Raising a lower bound one Pauli string at a time: 6 electrons in 5 orbitals of methoxyamine with its O–N bond stretched to 2.95 Å

Methoxyamine (CH₅NO, SMILES CON), with its O–N bond stretched from 1.43 to 2.95 Å. Bond lengths in Å: N–H7 1.02. We keep 6 electrons in 5 delocalized RHF/6-31G* orbitals, named by their main parts, and freeze the other 20. Filled in the mean field: 1 = σ(N–H7) + sp(N), 2 = σ(N–H7) − sp(N), 3 = σ(O–N). Empty: 4 = σ*(O–N), 5 = σ*(N–H7).

We keep only the states in which each of the orbital pairs (1, 5) and (3, 4) holds one up and one down electron. Orbital 2 stays full. Each electron is then a qubit, which is 0 in the first orbital of its pair and 1 in the second. Qubits 1 and 2 are the pairs' up electrons, and 3 and 4 their down electrons. Leaving out states can only raise the energy, so a lower bound for these qubits is not one for the whole active space. In Pauli strings, with rounded coefficients in millihartree and without its constant or any very small terms, H is defined as the average of this sum and its image under the exchange of qubits 1 ↔ 3 and 2 ↔ 4:
−18 X1 − 1020 Z1 − 51 X2 − 99 Z2 − 77 X1X2 − 26 X1Z2 − 7 Z1X2 − 4 Z1Z2 + 132 X1X3 + 80 X1Z3 + 28 Z1Z3 − 107 X1X4 − 36 X1Z4 − 32 Z1X4 − 9 Z1Z4 + 232 X2X4 + 90 X2Z4 + 12 Z2Z4

E₀ is the lowest eigenvalue of this H. Its energy is linear in the moments, the expectation values of Pauli strings. As H is real, we can take the state to be real, so that strings with an odd number of Y's have moment zero. We also average the state over the exchange, so that a string and its image have the same moment. Minimizing ⟨H⟩ over all values of the moments that meet a chosen set of necessary conditions is a semidefinite program, and gives a lower bound (the moment or sum-of-squares hierarchy, or bootstrap).

The conditions that we impose are:
- Box bounds: every moment is within ±1.
- The square O†O has ⟨O†O⟩ ≥ 0 for every real combination O of the operators in a chosen basis, so that their moment matrix ⟨A†B⟩ is positive semidefinite. The basis can hold 1 and any string, times i if it has an odd number of Y's. Products follow from X² = Y² = Z² = 1, XY = iZ, YZ = iX and ZX = iY. A moment enters the program when it first appears in H or in a condition, so a larger basis can bring new unknowns. So we test a candidate on the known part of its matrix, leaving out the operators whose products with it are new moments.

This H is small enough to diagonalize, so we do that first. To make a trial state, we take the main kets of the exact lowest state, and optimize and round their amplitudes. This trial state, which we don't normalize, gives an upper bound. Its kets give the qubits in order, with Z = 1 on 0 and Z = −1 on 1.
ψ = 100|0000⟩ − 67|0101⟩ − 12|0100⟩ − 12|0001⟩ − 6|1010⟩ + 4|1111⟩ + 3|0110⟩ + 3|1001⟩ + 3|1101⟩ + 3|0111⟩ − 2|1000⟩ − 2|0010⟩
Its energy is U ≈ −1258.549, and its correlation energy, counted from its first ket, is 167. By the gap we mean U minus the lower bound, and by a gain or loss a rise or fall of the lower bound. We also use E₀ to judge our progress and decide when to stop.

We start with these operators in the basis:
Basis: 1, X1, Z1, X2, Z2, X3, Z3, X4, Z4
The bound is then −1496.0.

At each step we look for single operators or small groups that would rule out the current minimizer, and shortlist them, mainly by cheap estimates that use ψ. We try each candidate by solving again, and keep the one that raises the bound most per operator. Those that we show or work through are picked afterwards: the winner, and a sample that favours large gains and violations. Choices are made before rounding, and ties or very near ties are broken arbitrarily. Gains, losses and computed bounds follow from the rounded gaps, so a very small gain or loss shows as zero. Moments, matrix entries, weights and other diagnostics are each rounded from unrounded values, so they can disagree in the last digits, or show as zero when small. Numbers are computed in floating point unless they are called proved. Proved bounds are rounded outwards, and the windows between them come from the printed numbers, as do percentages. By the minimizer we mean the optimal moments, taken near their analytic centre if they aren't unique.

The dual solution is a certificate: it writes ⟨H⟩ as the bound plus nonnegative terms, such as weighted squares. A term's slack is its value in ψ, so the slacks add up to the gap and show where the bound, or ψ, falls short. In a tight certificate, an operator's square can therefore have a large weight only if the operator nearly annihilates ψ. A certificate's split into squares isn't unique, so squares that we quote in different places can come from different splits. If a square averages to −v at the minimizer, forcing it up to zero should raise the bound by about kv²/2, where k is its stiffness. A new operator often gains more than that, since it allows other squares too. One extra solve gives the stiffness of every square: 1/k = gᵀ(∇²Φ)⁻¹g, where g is the gradient of that average with respect to the independent moments, and Φ = −μ Σ log det is the interior-point solver's barrier, summed over the blocks and scalar inequalities, at the central path's point with μ = gap/200. These estimates can be a poor guide, so we leave them out of a step's table, or its set of worked examples, if that has an estimate far above the gap.

Step 1. The gap is 237.5. We try 51 candidates, and show 11.
Terms with most slack, taking at most one from each block: the square of X1 + X3 − 0.4 X2 − 0.4 X4 + … with weight 69 has 131.
(a) The minimizer has ⟨X1X3⟩ = −0.99 (−0.11 in ψ; coefficient 132 in ⟨H⟩, counting every term with this moment) and ⟨Z1Z4⟩ = 1.00 (0.37 in ψ). For O = Z1 − 0.7 Z4 + 0.7 iY1X3,
⟨O†O⟩ = 1.98 − 1.4⟨Z1Z4⟩ + 1.4⟨X1X3⟩ = 1.98 − 1.40 − 1.39 = −0.81, against 1.3 in ψ.
Adding iY1X3 would bring in the new moment ⟨Y1Y3⟩, and give the enlarged matrix the lowest eigenvalue −0.51, whose eigenvector's square has stiffness 4200, which suggests a gain of 546, except that a gain can't exceed the gap. It gains 121.4.
(b) The minimizer has ⟨X1X4⟩ = 1.00 (0.04 in ψ; coefficient −107 in ⟨H⟩) and ⟨Z1⟩ = 1.00. For O = X1 + 0.7 iY1 − 0.7 X4,
⟨O†O⟩ = 1.98 − 1.4⟨Z1⟩ − 1.4⟨X1X4⟩ = 1.98 − 1.40 − 1.40 = −0.82, against 0.54 in ψ.
Adding iY1 would give eigenvalue −0.51 and stiffness 1400, so we expect 182. It gains 154.5.
Gains from other candidates: iY2 → 71.8; iY3 → 154.5; X1X3 → 120.7; X1Z3 → 122.5; X2X4 → 50.1; iX2Y4 → 60.2; Z1X2X4 → 49.9; X2Z3Z4 → 66.6; Z2Z3X4 → 66.9.
We keep iY1. To see why iY1 and X1 go together, note that iY1|0000⟩ = −X1|0000⟩. So this ket of ψ is annihilated by iY1 + X1. Its square averages to 0.020 in ψ, against 1.0 for iY1 alone. The new certificate has iY1 in the square of X1 + 0.99 iY1 + 0.34 Z1 − 0.31 + …, with weight 390.

In tables, O combines the new operators, and perhaps some already in the basis, so that its square has a negative average at the minimizer.

Step 2. The gap is 83.0. We try 51 candidates, and show 10.
The off-diagonal moments that lower the minimizer's energy most, relative to ψ, are ⟨X2X4⟩ = −0.98 (−0.89 in ψ; coefficient 232 in ⟨H⟩), ⟨X1X3⟩ = −0.17 (−0.11 in ψ; coefficient 132 in ⟨H⟩) and ⟨Z1X4⟩ = 0.08 (−0.05 in ψ; coefficient −32 in ⟨H⟩).
The minimizer has ⟨Z1Z4⟩ = 1.00 (0.37 in ψ) and ⟨X2X4⟩ = −0.98. For O = Z4 − 0.7 Z1 + 0.7 iX2Y4,
⟨O†O⟩ = 1.98 − 1.4⟨Z1Z4⟩ + 1.4⟨X2X4⟩ = 1.98 − 1.40 − 1.37 = −0.79, against 0.22 in ψ.
Adding iX2Y4 would bring in the new moments ⟨Y2Y4⟩ and ⟨Y1X2Y4⟩. It gains 60.9.
Other candidates:
add | O | ⟨O†O⟩ | in ψ | gain
iY2 | X2 + 0.7 iY2 + 0.7 X4 | −0.79 | 0.22 | 69.8
iY4 | X4 + 0.7 X2 + 0.7 iY4 | −0.79 | 0.22 | 69.8
Z1X2 | Z1 + X2 − Z1X2 − 1 | −0.61 | 0.030 | 3.1
iY1X3 | Z1 − Z4 + 0.2 iY1X3 | −0.021 | 1.3 | 2.7
X2Z4 | X2 + 0.7 X4 − 0.7 X2Z4 | −0.79 | 0.22 | 69.0
iY2X4 | Z2 − 0.7 Z3 + 0.7 iY2X4 | −0.79 | 0.22 | 60.9
Z2X4 | X4 + 0.7 X2 − 0.7 Z2X4 | −0.79 | 0.22 | 69.0
iY1X2X4, Y1Y2Z3X4 | iY1X2X4 + 0.7 iY1 − 0.7 Y1Y2Z3X4 | −0.79 | 0.22 | 43.1
Z1Z2X4 | X4 + 0.7 X2 − 0.7 Z1Z2X4 | −0.75 | 0.22 | 55.7
We keep iY2.

Step 3. The gap is 13.22. We try 50 candidates, and show 10.
(a) The minimizer has ⟨X2X4⟩ = −0.9342 (−0.89 in ψ; coefficient 232 in ⟨H⟩) and ⟨Z1Z4⟩ = 0.375. For O = X2 + 0.9 X4 + 0.4 iY2Z3,
⟨O†O⟩ = 1.97 + 1.8⟨X2X4⟩ − 0.8⟨Z1Z4⟩ = 1.9700 − 1.6816 − 0.3000 = −0.0116, against 0.078 in ψ.
Adding iY2Z3 would bring in the new moments ⟨Y1Y4⟩ and ⟨Y1Y2Z3⟩, and give eigenvalue −0.059 and stiffness 320, so we expect 0.56. It gains 0.72.
(b) The minimizer has ⟨Z2Z4⟩ = −0.76 (0.96 in ψ) and ⟨Z2⟩ = 0.34. For O = Z2 + Z4 − X2X4 − 1.3,
⟨O†O⟩ = 4.69 + 2⟨Z2Z4⟩ − 5.2⟨Z2⟩ + 2.6⟨X2X4⟩ = 4.69 − 1.52 − 1.77 − 2.43 = −1.03, against 2.4 in ψ.
Adding X2X4 would bring in the new moments ⟨X1X2X4⟩ and ⟨Z1X2X4⟩, and give eigenvalue −0.23 and stiffness 740, so we expect 20, except that a gain can't exceed the gap. It gains 9.00.
Gains from other candidates: Z1X2 → 1.34; X1X3 → 2.54; X1Z3 and iY1Z3 → 2.61; X2Z4 → 8.46; iY2Z4 → 0.68; Z2Z4 → 3.10; Z1X2Z3 → 1.09; Z2Z3Z4 → 1.56.
We keep X2X4. Note that X2X4|0101⟩ = |0000⟩. These kets have amplitudes −67 and 100 in ψ, so they cancel in X2X4 + 0.67. Its square averages to 0.26 in ψ, against 1.0 for X2X4 alone. The new certificate has X2X4 in the square of X2X4 − 0.33 iY2 − 0.3 Z1 + 1.02 + …, with weight 92, and its cross terms with X2X4 supply 187 of the coefficient 232 of ⟨X2X4⟩ in ⟨H⟩.

Step 4. The gap is 4.22. We try 50 candidates, and show 10.
Terms with most slack: the square of iY1 + 0.99 X1 + 0.45 Z1 − 0.61 + … with weight 287 has 2.4.
The minimizer has ⟨Z1Z3⟩ = 0.940 (0.99 in ψ), ⟨X1X3⟩ = −0.16 (−0.11 in ψ; coefficient 132 in ⟨H⟩) and ⟨Z1⟩ = 0.984. For O = Z1 + Z3 − 0.3 X1X3 − 2,
⟨O†O⟩ = 6.09 + 2⟨Z1Z3⟩ − 8⟨Z1⟩ + 1.2⟨X1X3⟩ = 6.090 + 1.880 − 7.872 − 0.192 = −0.094, against 0.020 in ψ.
Adding X1X3 would bring in the new moments ⟨X1X2X3⟩, ⟨X1Z2X3⟩ and ⟨X1X2X3X4⟩, and give eigenvalue −0.017 and stiffness 19000, so we expect 2.7. It gains 2.51.
Gains from other candidates: Z1X2 → 1.76; Z1Z2 → 0.40; iX1Y3 → 1.16; Z1X4 → 1.73; iZ1Y4, iZ3Y4 and Z1Z3Z4 → 1.62; X2Z3 → 1.66; Z3Z4 → 0.05; Z1X2Z3 → 1.46; Z1Z3X4 → 1.53.
We keep X1X3.

Step 5. The gap is 1.708. We try 50 candidates, and show 8.
Terms with most slack: the square of iY1 + 0.98 X1 + 0.5 Z1 − 0.56 + … with weight 320 has 0.92.
(a) The minimizer has ⟨Z1X2⟩ = −0.095 (−0.06 in ψ; coefficient −7 in ⟨H⟩), ⟨Z1⟩ = 0.988 and ⟨X2⟩ = −0.049. For O = Z1 + X2 − Z1X2 − 1,
⟨O†O⟩ = 4 + 4⟨Z1X2⟩ − 4⟨X2⟩ − 4⟨Z1⟩ = 4.000 − 0.380 + 0.196 − 3.952 = −0.136, against 0.030 in ψ.
Adding Z1X2 would bring in the new moments ⟨Z1X2X3⟩, ⟨Z1X2Z3⟩ and ⟨Z1X2Z4⟩, and give eigenvalue −0.038 and stiffness 210, so we expect 0.15. It gains 0.363.
(b) The minimizer has ⟨X1Z2X3⟩ = 0.57 (−0.05 in ψ; coefficient 0 in ⟨H⟩). For O = X1X3 + 0.9 iX1Y3 − 0.5 Z2,
⟨O†O⟩ = 2.06 − 1.8⟨Z1⟩ − ⟨X1Z2X3⟩ = 2.06 − 1.78 − 0.57 = −0.29, against 0.32 in ψ.
Adding iX1Y3 would bring in the new moments ⟨Y1Y3⟩ and ⟨X1Y2Y3⟩, and give eigenvalue −0.27 and stiffness 0.93, so we expect 0.034. It gains 0.159.
Gains from other candidates: iY1X3 → 0.147; Z1X4 → 0.303; Z3X4 → 0.361; iX1Y2X3 → 0.094; Z1X2Z3 → 0.250; iY1X3Z4 → 0.082.
We keep Z1X2.

Step 6. The gap is 1.345. We try 50 candidates, and show 6.
add | lowest eigenvector of the enlarged matrix | eigenvalue −v | eigenvector's square in ψ | k | kv²/2 | gain
iX1Y3 | 0.7 X1X3 + 0.6 iX1Y3 − 0.2 Z2 − 0.2 Z4 + … | −0.078 | 0.10 | 5.4 | 0.016 | 0.071
iY1X3 | 0.7 X1X3 + 0.6 iY1X3 − 0.2 Z4 − 0.2 Z2 + … | −0.079 | 0.10 | 5.3 | 0.017 | 0.067
iY2Z3 | 0.5 X2 + 0.5 iY2Z3 + 0.5 X4 − 0.3 iY2 + … | −0.022 | 0.0089 | 90 | 0.022 | 0.027
X2Z4 | 0.5 X4 − 0.5 X2X4 + 0.3 Z1X2 − 0.2 X2Z4 + … | −0.036 | 0.011 | 390 | 0.25 | 0.354
X1X2X3X4 | 0.5 X1X2X3X4 + 0.4 X1X3 + 0.3 Z1 − 0.6 + … | −0.068 | 0.075 | 5.1 | 0.012 | 0.065
Z1X2X3X4 | 0.7 iY1 + 0.6 X1 − 0.3 Z1X2X3X4 − 0.2 X3 + … | −0.036 | 0.025 | 30 | 0.019 | 0.043
We keep X2Z4.

Step 7. The gap is 0.991. We try 50 candidates, and show 10.
Terms with most slack: the square of X1 + 0.99 iY1 − 0.4 X4 − 0.39 X2 + … with weight 312 has 0.64.
(a) The minimizer has ⟨X1Z2X3⟩ = 0.34 (−0.05 in ψ; coefficient 0 in ⟨H⟩), ⟨Z2⟩ = 0.37, ⟨X2X4⟩ = −0.884 and ⟨X1X2X3X4⟩ = 0.27. For O = Z4 + iX2Y4 + 0.5 X2X4 − 0.4 X1X3,
⟨O†O⟩ = 2.41 + 2⟨X2X4⟩ − 0.8⟨X1Z2X3⟩ − ⟨Z2⟩ − 0.4⟨X1X2X3X4⟩ = 2.410 − 1.768 − 0.272 − 0.370 − 0.108 = −0.108, against 0.26 in ψ.
Adding iX2Y4 would bring in the new moments ⟨Y2Y4⟩ and ⟨Y1X2Y4⟩, and give eigenvalue −0.093 and stiffness 9.3, so we expect 0.040. It gains 0.192.
(b) The minimizer has ⟨Z1⟩ = 0.988. For O = Z1 + 0.3 X1X3Z4 − 1.1,
⟨O†O⟩ = 2.3 − 2.2⟨Z1⟩ − 0.66⟨X1Z2X3⟩ = 2.300 − 2.174 − 0.224 = −0.098, against 0.15 in ψ.
Adding X1X3Z4 would bring in the new moments ⟨X1Z2Z3⟩ and ⟨X1Z2X3Z4⟩, and give eigenvalue −0.14 and stiffness 5.1, so we expect 0.050. It gains 0.115.
Gains from other candidates: iY4 → 0.141; Z1X4 → 0.168; iY2X4 → 0.181; X1Z2X3 → 0.112; iZ1Y2X4 → 0.082; iX1X3Y4 → 0.113; Z2Z3X4 → 0.074; iX1X2X3Y4 → 0.109.
We keep iX2Y4. Note that iX2Y4|0101⟩ = Z4|0000⟩. These kets have amplitudes −67 and 100 in ψ, so they cancel in iX2Y4 + 0.67 Z4. Its square averages to 0.26 in ψ, against 1.0 for iX2Y4 alone. The new certificate has iX2Y4 in the square of iX2Y4 + 0.96 Z4 + 0.69 X2 + 0.64 X2X4 + …, with weight 38, and its cross terms with iX2Y4 supply 73 of the coefficient 232 of ⟨X2X4⟩ in ⟨H⟩.

Step 8. The gap is 0.799. We try 50 candidates, and show 6.
add | eigenvector | −v | in ψ | k | kv²/2 | gain
iX1Y3 | 0.5 iX1Y3 + 0.5 X1X3 − 0.4 X2 − 0.4 X4 + … | −0.0053 | 0.00071 | 390 | 0.005 | 0.008
Z1Z3 | 0.6 X2 + 0.5 Z1Z3 + 0.4 X4 − 0.3 Z3 + … | −0.0070 | 0.0020 | 1800 | 0.044 | 0.027
X1X4 | 0.5 iX2Y4 + 0.4 Z4 + 0.4 X2X4 + 0.03 X1X4 + … | −0.0010 | 0.00056 | 190000 | 0.10 | 0.100
Z2X3 | 0.5 X2 + 0.5 X4 − 0.04 Z2X3 + 0.6 + … | −0.0010 | 0.0017 | 250000 | 0.13 | 0.083
X1Z2X3 | 0.6 X2 + 0.6 X4 + 0.2 Z1 + 0.017 X1Z2X3 + … | −0.00014 | 0.0012 | 57000 | 0.001 | 0.001
Z1Z3X4 | 0.5 X2X4 + 0.5 Z1Z3X4 − 0.4 X4 + 0.5 + … | −0.0069 | 0.0011 | 2500 | 0.060 | 0.033
We keep X1X4.

Step 9. The gap is 0.699. We try 51 candidates, and show 9.
add | eigenvector | −v | in ψ | k | kv²/2 | gain
iY4 | 0.5 X2Z4 + 0.5 iY4 + 0.5 iX2Y4 + 0.4 Z4 + … | −0.0024 | 0.0011 | 13000 | 0.037 | 0.085
X1Z2 | 0.6 X2 + 0.5 X4 − 0.04 X1Z2 + 0.5 + … | −0.0013 | 0.0018 | 9000 | 0.008 | 0.084
Y1Y2, X1X2X4 | 0.4 Z1 − 0.3 X2X4 + 0.1 Z2 − 0.8 + … | −0.00073 | 0.00054 | 79000 | 0.021 | 0.142
X2Z3 | 0.6 Z1 + 0.4 X2Z3 − 0.4 Z1X2 − 0.4 + … | −0.0034 | 0.00080 | 3100 | 0.018 | 0.040
Z2X3 | 0.5 X2 + 0.5 X4 − 0.03 Z2X3 + 0.5 + … | −0.00082 | 0.0017 | 300000 | 0.10 | 0.054
Z2X4 | 0.5 Z2X4 − 0.5 X1 − 0.5 iY1 + 0.5 iY2 + … | −0.0049 | 0.00065 | 80 | 0.001 | 0.050
iX1X2Y4 | 0.5 X4 + 0.5 X2 + 0.03 iX1X2Y4 + 0.6 + … | −0.00084 | 0.0016 | 250000 | 0.088 | 0.084
iZ1X2Y4 | 0.5 X2 + 0.4 X4 + 0.1 iZ1X2Y4 + 0.5 + … | −0.00034 | 0.0022 | 210000 | 0.012 | 0.022
Z1Z3X4 | 0.5 Z1Z3X4 + 0.4 X2X4 − 0.4 X4 + 0.5 + … | −0.0050 | 0.00081 | 1200 | 0.015 | 0.019
We keep iY4.

With 9 operators added, the bound is −1259.163 and the gap is 0.614. We stop here, because little is left to gain in this way.

Putting every allowed operator into the basis would leave a gap of 0.430.

To see which of the first 8 choices still matter, we take each out of the final basis in turn:
operators | gain when added | loss if removed now
iY1 | 154.5 | 10.24
iY2 | 69.8 | 0.560
X2X4 | 9.00 | 0.125
X1X3 | 2.51 | 1.065
Z1X2 | 0.363 | 0.068
X2Z4 | 0.354 | 0.080
iX2Y4 | 0.192 | 0.170
X1X4 | 0.100 | 0.104

A cheaper search takes the candidate with the highest score per operator at each step, without trying the others. Let −v be the lowest eigenvalue that the candidate's block would have at the minimizer, and s the average in ψ of that eigenvector's square. From the same start, each score picks up to 9 operators, and stops sooner if it finds no candidate that fits. These are its picks, and the gap after each:
By the violation v: iY1 → 83.0; iX2Y4 → 22.05; Z1X2Z3 → 19.55; X2Z3X4 → 12.60; iZ3Y4 → 3.56; iY2Z3 → 2.310; Z1Z3 → 1.631; X1Y3Y4 and iY1Y3Y4 → 1.618.
By the relative violation v/(v + s): X2Z4 → 170.1; X1X3 → 66.3; X1Z3 → 61.3; X1X2X4 → 45.0; X1X2X3X4 → 40.7; iY1Z3Z4 → 35.0; Z1X2Z3Z4 → 15.63; Z1Z3X4 → 13.83; Z2Z3 → 13.17.
By their product v²/(v + s): iX2Y4 → 177.3; iY1 → 22.05; Z1Z3X4 → 19.55; iY2X4 → 14.52; Z2Z4 → 9.05; Z1Z2X4 → 2.917; Z2X4 → 2.257; Z1Z3 → 1.369; Z2Z3Z4 → 1.314.
By the estimate kv²/2, capped at gap × v/(v + s): X2X4 → 187.4; X1X3 → 71.5; iY1X4 → 46.6; iY2 → 34.3; X1Z4 → 20.98; iX1Y3 → 12.85; iY1 → 1.507; X2Z4 → 0.918; Z1X2Z3 → 0.680.
The search above left 0.614 after 9 operators.

For a proof in whole numbers, we take the conditions that we chose, and leave out operators or split blocks wherever that loses little. We then search for whole numbers near their sum-of-squares certificate for 20⟨H⟩, by lattice reduction and simulated annealing, having found nothing good enough for 10⟨H⟩. Each Gram matrix W below is given by its lower triangle. It is positive semidefinite, since in Gaussian elimination every pivot is positive, and so Σ W_AB ⟨A†B⟩ ≥ 0.

X1: 8669
iY1: 8661 8656
1: −1657 −1718 2136
X2: −529 −499 −474 875
Z1: 1852 1873 −995 5 862
Z4: −312 −281 −545 692 −90 859
X4: −922 −894 −353 797 −141 609 820
X2X4: −35 −55 614 −363 27 −405 −421 568
iX2Y4: −24 0 −388 457 −22 639 376 −218 519
iY4: −23 0 −378 443 −25 418 488 −349 295 435
Z3: 348 361 −496 −66 280 −8 −79 −19 16 3 211
X2Z4: 22 36 −148 215 −16 192 256 −159 154 270 0 203
X3: 1133 1130 −170 −94 231 −71 −143 13 −26 −21 35 −6 150
Z2: −189 −178 −185 197 −32 193 224 −176 130 172 0 100 −33 85
iY2: −9 0 −191 205 14 178 197 −159 114 130 −13 73 −8 66 75
Z1X2: −80 −81 4 −48 −74 16 −8 −61 7 13 0 0 −11 16 0 37
X1X3: −216 −221 187 −13 −138 0 8 0 −7 −2 −59 0 −25 0 −4 11 25
X1X4: 50 52 −54 22 27 26 15 −12 22 15 11 8 5 6 6 −2 −5 2
Pivots: 8669, 3.0, 513, 548, 224, 136, 21, 41, 4.1, 23, 0.84, 3.0, 0.22, 0.17, 0.16, 0.08, 0.05, 0.04

Subtract the averages of all these from 20⟨H⟩. For example, these coefficients of 20⟨H⟩ split as follows:
⟨X2⟩: −1020 = −1020 (Gram matrices)
⟨X1X3⟩: 2640 = 2640 (Gram matrices)
⟨X1Z3⟩: 1600 = 1600 (Gram matrices)
⟨X1X4⟩: −2140 = −2140 (Gram matrices)
⟨X2X4⟩: 4640 = 4640 (Gram matrices)
⟨X2Z4⟩: 1800 = 1800 (Gram matrices)
Every moment cancels, and the remainder is −25187.
So E₀ ≥ −25187/20. The computed bound was −1259.163, so this shorter proof gives up 0.187.

With the trial state, we have proved −1259.350 ≤ E₀ ≤ −1258.549, a window of 0.801, or 0.48% of ψ's correlation energy. Our earlier diagonalization gave E₀ ≈ −1258.980, so the lower bound is off by 0.370 and the upper by 0.431.